The magnetization curve of the spin-(½, 1) Heisenberg ladder with unequal diagonals

Each cell n ∈ ℤ has spins aₙ and bₙ of lengths ½ and 1 (ħ = 1), and

H = H₀ − h Sᶻ_total, with H₀ = Σₙ [−aₙ·aₙ₊₁ − bₙ·bₙ₊₁ + aₙ·bₙ + 1.5 aₙ·bₙ₊₁ + 2 bₙ·aₙ₊₁].

Bound M, the ground state's Sᶻ per cell, for h ≥ 0.

Bounds on energies, M and h are rounded outwards (lower ones down, upper ones up). Widths come from the printed bounds.

Let e(h) be the ground-state energy per cell. At h = 3, the translates of

K = −1.6 a₁·a₂ + 0.6 a₂·a₃ − b₁·b₂ − 0.3 a₁·b₁ + 1.3 a₂·b₂ + 1.5 a₁·b₂ + 0.2 b₁·a₂ + 1.8 b₂·a₃ − 1.1 aᶻ₁ − 0.8 aᶻ₂ − 1.1 aᶻ₃ + 0.1 bᶻ₁ − 3.1 bᶻ₂

add up to H. The lowest sectors of K begin at −5.326 for total Sᶻ = −½ (18 states), −5.8181 for ½ (18), −5.812 for 3/2 (12) and −5.225 for 5/2 (5). So e(3) ≥ −5.819.

Below, L ≤ e comes in the same way from clusters of up to nine spins, with optimized weights. These are separate certificates, which are not printed, and L(3) = −5.654 improves on the bound from K. A matrix-product state with ⟨H₀⟩ ≤ ε and magnetization m (both rounded safely) gives e ≤ U = ε − hm, rounded up. Reversing all spins shows that M ≥ 0 for h > 0. A ground state at h is a trial state at h′, so (h′ − h)M ≤ U(h) − L(h′), and the best h′ on each side gives the last column. A cluster certificate proves M = 1.5 for h > 6.751.

h | ε | m | U | L | proved M
0 | −4.1085 | 0.5 | −4.1085 | −4.167 | within ±0.52
0.6 | −4.1085 | 0.5 | −4.4085 | −4.448 | 0.40 to 0.52
1.2 | −4.1085 | 0.5 | −4.7085 | −4.747 | 0.451 to 0.526
1.8 | −4.1085 | 0.5 | −5.0085 | −5.05 | 0.467 to 0.538
2.4 | −4.1085 | 0.5 | −5.3085 | −5.348 | 0.478 to 0.576
3 | −4.1085 | 0.5 | −5.6085 | −5.654 | 0.48 to 0.67
3.6 | −3.6792 | 0.6271 | −5.9367 | −6.009 | 0.49 to 0.81
4.2 | −3.1293 | 0.7682 | −6.3557 | −6.418 | 0.58 to 0.95
4.8 | −2.489 | 0.9104 | −6.8589 | −6.924 | 0.73 to 1.09
5.4 | −1.7371 | 1.0578 | −7.4492 | −7.508 | 0.87 to 1.20
6 | −0.8499 | 1.2134 | −8.1303 | −8.164 | 1.03 to 1.34
6.6 | 0.3031 | 1.3959 | −8.9098 | −8.933 | 1.24 to 1.49
7.2 | 1 | 1.5 | −9.8 | −9.8 | 1.5

The trial energy −4.1085 − 0.5h exceeds L(0) by at most 0.0585 and L(3) by at most 0.0455, so 0.5 − 0.0585/h ≤ M ≤ 0.5 + 0.0455/(3 − h) in between. For 0.75 ≤ h ≤ 2.25, this keeps M within 0.42 to 0.57, where 1/2 is 1/3 of saturation. The trial state at h = 0 has, averaged over n, ⟨aᶻₙ⟩ = −0.371, ⟨bᶻₙ⟩ = 0.871, ⟨aₙ·aₙ₊₁⟩ = 0.227, ⟨bₙ·bₙ₊₁⟩ = 0.952, ⟨aₙ·bₙ⟩ = −0.605, ⟨aₙ·bₙ₊₁⟩ = −0.613 and ⟨bₙ·aₙ₊₁⟩ = −0.703.

At h = 1.8, the rows 0 and 3 give (−4.167 + 5.0085)/1.8 ≤ M ≤ (−5.0085 + 5.654)/1.2. That interval depends on the cluster (a run of sites in the order a₁, b₁, a₂, …) as follows.

best of up to three clusters of each length, by the sum of both L | L(0) | L(3) | M(1.8) | width, as a part of saturation | time
a₁…b₂ | −4.828 | −6.328 | 0.10 to 1.10 | 67% | 0.03 s
b₁…b₃ | −4.285 | −6.004 | 0.40 to 0.83 | 29% | 0.09 s
b₁…a₄ | −4.282 | −5.787 | 0.40 to 0.65 | 17% | 0.2 s
b₁…b₄ | −4.195 | −5.734 | 0.45 to 0.61 | 11% | 0.6 s
a₁…b₄ | −4.191 | −5.686 | 0.45 to 0.57 | 8.0% | 2 s
first table (up to 9 spins) | −4.167 | −5.654 | 0.467 to 0.538 | 4.7% | 4 s

The rounded table can't prove an exactly flat plateau, but it limits how wide one can be. A state of magnetization M has ⟨H₀⟩ ≥ L + hM for every row of the first table. To be a ground state it must lie at or below every trial energy, which is possible only between the fields listed here for chosen values of M.

M | ⟨H₀⟩ ≥ | lowest h | highest h
0 | −4.167 | 0 | (−4.1085 + 4.167)/0.5 ≤ 0.12
1/2 | −4.147 | 0 | (−3.6792 + 4.147)/(0.6271 − 0.5) ≤ 3.69
1 | −2.108 | (−2.108 + 3.1293)/(1 − 0.7682) ≥ 4.40 | (−0.8499 + 2.108)/(1.2134 − 1) ≤ 5.90